Enclosing the natural occupation numbers of ScCl

ScCl has a bond of 2.23 Å, with z pointing from Sc to Cl. Ĥ is the Coulomb Hamiltonian of 8 electrons (30 more are frozen) in 9 orbitals: 10σ² 4π⁴ 11σ² of Hartree–Fock (RHF) in def2-TZVP, and the 5 virtual combinations closest to the MINAO space. Its rounded integrals define a finite-basis problem, not the continuum one. Energies are in mEh, with totals counted from E(RHF) = −1219.306 Eh. The Fock levels are 10σ −493 (91% on Cl), 4π −457 (95% on Cl), 11σ −245 (99% on Sc), 1δ 84 (100% on Sc), 5π 109 (95% on Sc) and 12σ 121 (86% on Sc). Percentages are uncertified weights of orbitals on atoms and, below, of vectors in excitations i → a of the RHF determinant (only the largest are listed).

ψ is the lowest of 1380 ¹A₁ states (in C₂v), and n₁ ≥ … ≥ n₉ are the eigenvalues of its spin-summed one-electron density matrix. Given sharp floors L under its energy and β under the next level, bound them from the energies E and occupations of trial states φ: Ritz vectors in the Hartree–Fock determinant's Krylov spaces. Bounds are rounded outwards. Widths are taken from the printed bounds; other table entries, intermediate steps and diagnostics use unrounded values.

As an exception, sums of occupations come from their rounded bounds. The margin (±) from Weyl's inequality is rounded up.

The second ¹A₁ level (90% 11σ → 1δ), rounded down, is β = 10. A verified Cholesky factorization of Ĥ − β plus a rank-one term proves that only ψ lies below it (this step needs the whole matrix, and is not timed below). A converged Temple bound gives L ≈ −17.060. By Eckart, the angle between φ and ψ has sin²θ ≤ (E − L)/(β − L). Half of any orbital's occupation is a probability, sin²α, and no measurement separates two states by more than their angle, so α moves by at most θ. By min–max this holds for each n_k.

Krylov 8 lies 0.32721 above L, so θ ≤ arcsin √(0.32721/27.060) ≈ 0.1102. Its n₅ = 0.0356 has α = 0.1339, so ψ's lies between 2 sin²(0.1339 − θ) and 2 sin²(0.1339 + θ), in [0.001, 0.117]. Its n₄ = 1.9440 has α = 1.4027, so ψ's lies between 2 sin²(1.4027 − θ) and 2 sin²(1.4027 + θ), in [1.849, 1.994]. Weyl's inequality with the trace distance gives only n₅ = 0.0356 ± 0.220, which does not even prove it positive. The last column divides by the uncertified true n₅ = 0.0340.
φ | dimension | ms to find φ | E − L | θ ≤ | true θ (uncertified) | n₄ of φ | of ψ | n₅ of φ | of ψ | width/n₅
RHF | 1 | <0.1 | 17.1 | 0.918 | 0.21 | 2 | [0.739, 2] | 0 | [0, 1.261] | 37
Krylov 2 | 2 | 3 | 6.70 | 0.521 | 0.15 | 1.9899 | [1.377, 2] | 0.0103 | [0, 0.625] | 18
Krylov 4 | 4 | 5 | 2.04 | 0.279 | 0.087 | 1.9670 | [1.686, 2] | 0.0276 | [0, 0.298] | 8.8
Krylov 6 | 6 | 7 | 0.651 | 0.156 | 0.058 | 1.9500 | [1.808, 2] | 0.0351 | [0, 0.162] | 4.8
Krylov 8 | 8 | 10 | 0.327 | 0.111 | 0.045 | 1.9440 | [1.849, 1.994] | 0.0356 | [0.001, 0.117] | 3.4
Krylov 12 | 12 | 13 | 0.0596 | 0.0470 | 0.016 | 1.9359 | [1.898, 1.965] | 0.0333 | [0.013, 0.062] | 1.4
Krylov 16 | 16 | 17 | 0.00920 | 0.0185 | 0.0063 | 1.9335 | [1.919, 1.947] | 0.0330 | [0.024, 0.044] | 0.59
Krylov 24 | 24 | 26 | 0.000362 | 0.00366 | 0.0012 | 1.9333 | [1.9306, 1.9359] | 0.0338 | [0.0319, 0.0358] | 0.11

With Krylov 24's θ ≤ 0.00366:
occupation | φ's natural orbital | in φ | α | in ψ
n₁ | 95% 10σ | 1.9945 | 1.5181 | [1.9936, 1.9953]
n₂, n₃ | 100% 4π | 1.9940 | 1.5158 | [1.9931, 1.9948]
n₄ | 95% 11σ | 1.9333 | 1.3871 | [1.9306, 1.9359]
n₅ | 100% 12σ | 0.0338 | 0.1304 | [0.0319, 0.0358]
n₆, n₇ | 100% 1δ | 0.0186 | 0.0965 | [0.0171, 0.0200]
n₈, n₉ | 100% 5π | 0.0067 | 0.0579 | [0.0058, 0.0076]

The weak occupations, from n₅ on, add up to [0.077, 0.091], while 8 less the others gives [0.079, 0.090]. Between 0.02 and 1.98, a common rule for choosing active orbitals, lie n₄ to n₅, and n₆ and n₇ remain undecided. Lowering L by 0.1 would widen n₅ to [0.009, 0.073], by 1 to [0, 0.199] and by 10 to [0, 0.785].

Varying Sc–Cl, with new orbitals, Krylov 24 gives:
Sc–Cl | E − L | β − L | θ ≤ | n₄ of φ | of ψ | n₅ of φ | of ψ
2.00 Å | 8.29×10⁻⁵ | 43 | 0.00139 | 1.9521 (11σ) | [1.9512, 1.9530] | 0.0264 (12σ) | [0.0257, 0.0271]
2.23 Å | 0.000362 | 27 | 0.00366 | 1.9333 (11σ) | [1.9306, 1.9359] | 0.0338 (12σ) | [0.0319, 0.0358]
2.50 Å | 0.00132 | 16 | 0.00919 | 1.9002 (11σ) | [1.892, 1.909] | 0.0494 (12σ) | [0.043, 0.056]
2.70 Å | 0.00249 | 10 | 0.0155 | 1.8672 (11σ) | [1.851, 1.883] | 0.0668 (12σ) | [0.056, 0.079]

So n₅ rises at each step up to 2.50 Å.